Beyond T2 with three-electron density matrices: chlorine azide (ClNNN), (6e, 6o)

The model geometry is planar Cs, with these bond lengths in Å: N1–Cl 1.71; N1–N2 1.23; N2–N3 1.13. Angles: N1–N2–N3 180°, Cl–N1–N2 116°. H is the Coulomb Hamiltonian of 6 electrons in the 6 natural orbitals of a ¹A′ CASSCF/cc-pVDZ solution, with 16 inner orbitals (13 a′, 3 a″) kept full. This finite model is defined by its integrals in double precision, and its lower bounds say nothing about the continuum.

Orbitals (Cs labels; main atomic weights):
1 (a′): σ(N1–N2); N1 2p 46%, N2 2p 28%
2 (a″): mixed π; N3 2p 61%, N2 2p 25%
3 (a′): in-plane π(N2–N3); N2 2p 49%, N3 2p 46%
4 (a′): in-plane π*(N2–N3); N3 2p 53%, N2 2p 40%
5 (a″): π*(N–N); N2 2p 42%, N3 2p 38%
6 (a′): σ*(N1–N2); N1 2p 39%, N2 2s 22%, N2 2p 16%

The determinant Φ with occupations |222000⟩ lies at −622.7188 hartree. E is H's lowest singlet eigenvalue, in millihartree (mEh) from there, and −E will be called the correlation energy. How much of the gap that the two-electron conditions leave do the four three-electron conditions close, and which of them matter?

Energy bounds are rounded outwards (lower ones down, upper ones up). The gaps and percentages that follow come from the printed numbers, except the last sentence's shares, which are rounded to add up to 100%.

⟨H⟩ is linear in the one- and two-electron density matrices (the moments), so its minimum under conditions that every state obeys is a lower bound, here certified in interval arithmetic. The minimizing moments are called the optimum. With annihilators a, occupations n = a†a and their total N, ⟨B†B⟩ ≥ 0 for any linear combination B of monomials aa (D), a†a† (Q) or a†a (G). For aaa (T1) or a†aa (T2), the three-electron terms cancel in ⟨B†B + BB†⟩ ≥ 0. The moments are spin-invariant, and obey the sum rules ⟨X(N − 6)⟩ = ⟨XS_z⟩ = 0 for X = 1 or a†a.

Full CI (95 ¹A′ functions) gives a state Ψ with the leading weights |222000⟩ 0.930, |211110⟩ 0.023, |220200⟩ 0.020, |202020⟩ 0.017, |022002⟩ 0.0047, |200220⟩ 0.0019. Ψ proves E ≤ −106.1398 and is numerically exact, so a lower bound's gap to that is its own slack. With two-electron moments alone:
conditions | E ≥ | gap | gap over −E | seconds
DQG | −113.57 | 7.4302 | 7.0% | 0.08
DQG+T1 | −109.03 | 2.8902 | 2.7% | 0.1
DQG+T1+T2 | −107.068 | 0.9282 | 0.87% | 0.7

T1 and T2 each ask only that a sum of two squares be positive. With three-electron moments as further unknowns, each square can be held positive alone: ⟨B†B⟩ ≥ 0 for B of type aaa (D3) and a†a†a† (Q3), which add up to T1, and a†aa (E3) and a†a†a (F3), which add up to T2. The sum rules, now also with X = a†a†aa, tie the 20 electron triples to the 15 pairs. The unknowns grow from 204 to 1,579, and the new conditions are matrices of these sizes, by spatial symmetry.
operators | a′ | a″
D3, Q3, spin 1/2 | 36 | 34
D3, Q3, spin 3/2 | 8 | 12
E3, F3, spin 1/2 | 112 | 104
E3, F3, spin 3/2 | 44 | 46

Each line below adds some of them to DQG+T1+T2. An eigenvalue is the least value of a condition's mean square over B with coefficients of norm 1, and the last column has those below −10⁻⁵ of the conditions left out, at the optimum found. That optimum is uncertified. Its three-electron moments do not enter ⟨H⟩ and need not be unique, so one violated inequality can sometimes be mended at no cost, even where the whole condition cannot.
added | E ≥ | gap over −E | share of the DQG+T1+T2 gap closed | seconds | eigenvalues
D3 and Q3 | −107.068 | 0.87% | 0% | 4.7 | E3 −0.0040, F3 −0.0043
E3 | −106.1713 | 0.030% | 97% | 5.9 | Q3 −0.00036, F3 −0.00059
F3 | −106.1650 | 0.024% | 97% | 6.2 | D3 −0.00025, E3 −0.00036
E3 and F3 | −106.1456 | 0.0055% | 99.4% | 7.1 | –
all four | −106.1453 | 0.0052% | 99.4% | 7.7 | –

With D3 and Q3, the optimum violates F3, for example on orbitals 2 [mixed π], 3 [in-plane π(N2–N3)], 4 [in-plane π*(N2–N3)] and 5 [π*(N–N)]. Take B₁ = a†₄↓a†₅↑a₃↓, B₂ = a†₄↑a†₅↑a₃↑ and B₃ = a†₂↓a†₅↑a₅↓.
rounded mean of | Ψ | optimum
B₁†B₁ = n₃↓(1−n₄↓)(1−n₅↑) = n₃↓ − n₃↓n₄↓ − n₃↓n₅↑ + n₃↓n₄↓n₅↑ | 0.9424 | 0.9408
B₂†B₂ = n₃↑(1−n₄↑)(1−n₅↑) | 0.9384 | 0.9365
B₃†B₃ = (1−n₂↓)(1−n₅↑)n₅↓ | 0.0109 | 0.0111
B₁†B₂ = −(1−n₅↑)a†₃↓a†₄↑a₄↓a₃↑ | 0.0052 | 0.0047
B₁†B₃ = −(1−n₅↑)a†₂↓a†₃↓a₅↓a₄↓ | −0.0564 | −0.0589
B₂†B₃ = −(1−n₅↑)a†₂↓a†₃↑a₅↓a₄↑ | −0.0834 | −0.0858
For B = 2B₁ + 3B₂ + 30B₃, the last column gives ⟨B†B⟩ = 4×0.9408 + 9×0.9365 + 900×0.0111 + 12×0.0047 − 120×0.0589 − 180×0.0858 = −0.2739, against 0.3076 in Ψ. T2 lets this pass, because the optimum's ⟨BB†⟩ is about 9.3, which makes up for it. Imposing this 3×3 block alone gives E ≥ −107.054, closing 1.5% of the gap of that rung.

With F3, the optimum violates E3, for example on orbitals 1 [σ(N1–N2)], 3 [in-plane π(N2–N3)], 4 [in-plane π*(N2–N3)], 5 [π*(N–N)] and 6 [σ*(N1–N2)]. Take B₁ = a†₅↓a₁↓a₁↑, B₂ = a†₅↓a₃↓a₃↑, B₃ = a†₅↓a₄↓a₄↑ and B₄ = a†₅↓a₆↓a₆↑.
rounded mean of | Ψ | optimum
B₁†B₁ = n₁↑n₁↓(1−n₅↓) = n₁↑n₁↓ − n₁↑n₁↓n₅↓ | 0.961535 | 0.961504
B₂†B₂ = n₃↑n₃↓(1−n₅↓) | 0.935262 | 0.935230
B₃†B₃ = n₄↑n₄↓(1−n₅↓) | 0.020584 | 0.020575
B₄†B₄ = (1−n₅↓)n₆↑n₆↓ | 0.004914 | 0.004925
B₁†B₂ = (1−n₅↓)a†₁↑a†₁↓a₃↓a₃↑ | 0.002244 | 0.002262
B₁†B₃ = (1−n₅↓)a†₁↑a†₁↓a₄↓a₄↑ | −0.013283 | −0.013374
B₁†B₄ = (1−n₅↓)a†₁↑a†₁↓a₆↓a₆↑ | −0.068345 | −0.068437
B₂†B₃ = (1−n₅↓)a†₃↑a†₃↓a₄↓a₄↑ | −0.136373 | −0.136370
B₂†B₄ = (1−n₅↓)a†₃↑a†₃↓a₆↓a₆↑ | −0.005555 | −0.005657
B₃†B₄ = (1−n₅↓)a†₄↑a†₄↓a₆↓a₆↑ | 0.001776 | 0.001880
For B = 5B₁ − 2B₂ − 17B₃ + 72B₄, the last column gives ⟨B†B⟩ = 25×0.961504 + 4×0.935230 + 289×0.020575 + 5184×0.004925 − 20×0.002262 + 170×0.013374 − 720×0.068437 − 68×0.136370 + 288×0.005657 − 2448×0.001880 = −0.036589, against 0.186033 in Ψ. T2 lets this pass, because the optimum's ⟨BB†⟩ is about 166, which makes up for it. Imposing this 4×4 block alone gains next to nothing.

The optima can be compared with Ψ. In this selection, n with no arrow counts both spins, and S is an orbital's spin.
rounded mean of | Ψ | all four | DQG+T1+T2 | DQG
n₁ | 1.987 | 1.987 | 1.987 | 1.985
n₂ | 1.936 | 1.936 | 1.934 | 1.929
n₃ | 1.931 | 1.931 | 1.929 | 1.924
n₄ | 0.070 | 0.070 | 0.072 | 0.077
n₅ | 0.063 | 0.063 | 0.066 | 0.071
n₆ | 0.012 | 0.012 | 0.012 | 0.015
a†₄↑a†₄↓a₃↓a₃↑ | −0.142 | −0.142 | −0.143 | −0.149
a†₅↑a†₅↓a₂↓a₂↑ | −0.135 | −0.135 | −0.136 | −0.144
a†₆↑a†₆↓a₁↓a₁↑ | −0.071 | −0.071 | −0.071 | −0.077
S₃·S₄ | −0.015 | −0.015 | −0.015 | −0.017
S₂·S₅ | −0.015 | −0.015 | −0.015 | −0.017

So −106.1453 ≤ E ≤ −106.1398. The three-electron conditions divide the gap by about 0.9282/0.0055 = 169, for 11 times the run time. What is left is the sum of the certificate's squares in Ψ. In the one found, before rounding, E3 holds 50%, F3 holds 46%, Q3 holds 3% and the others 1%.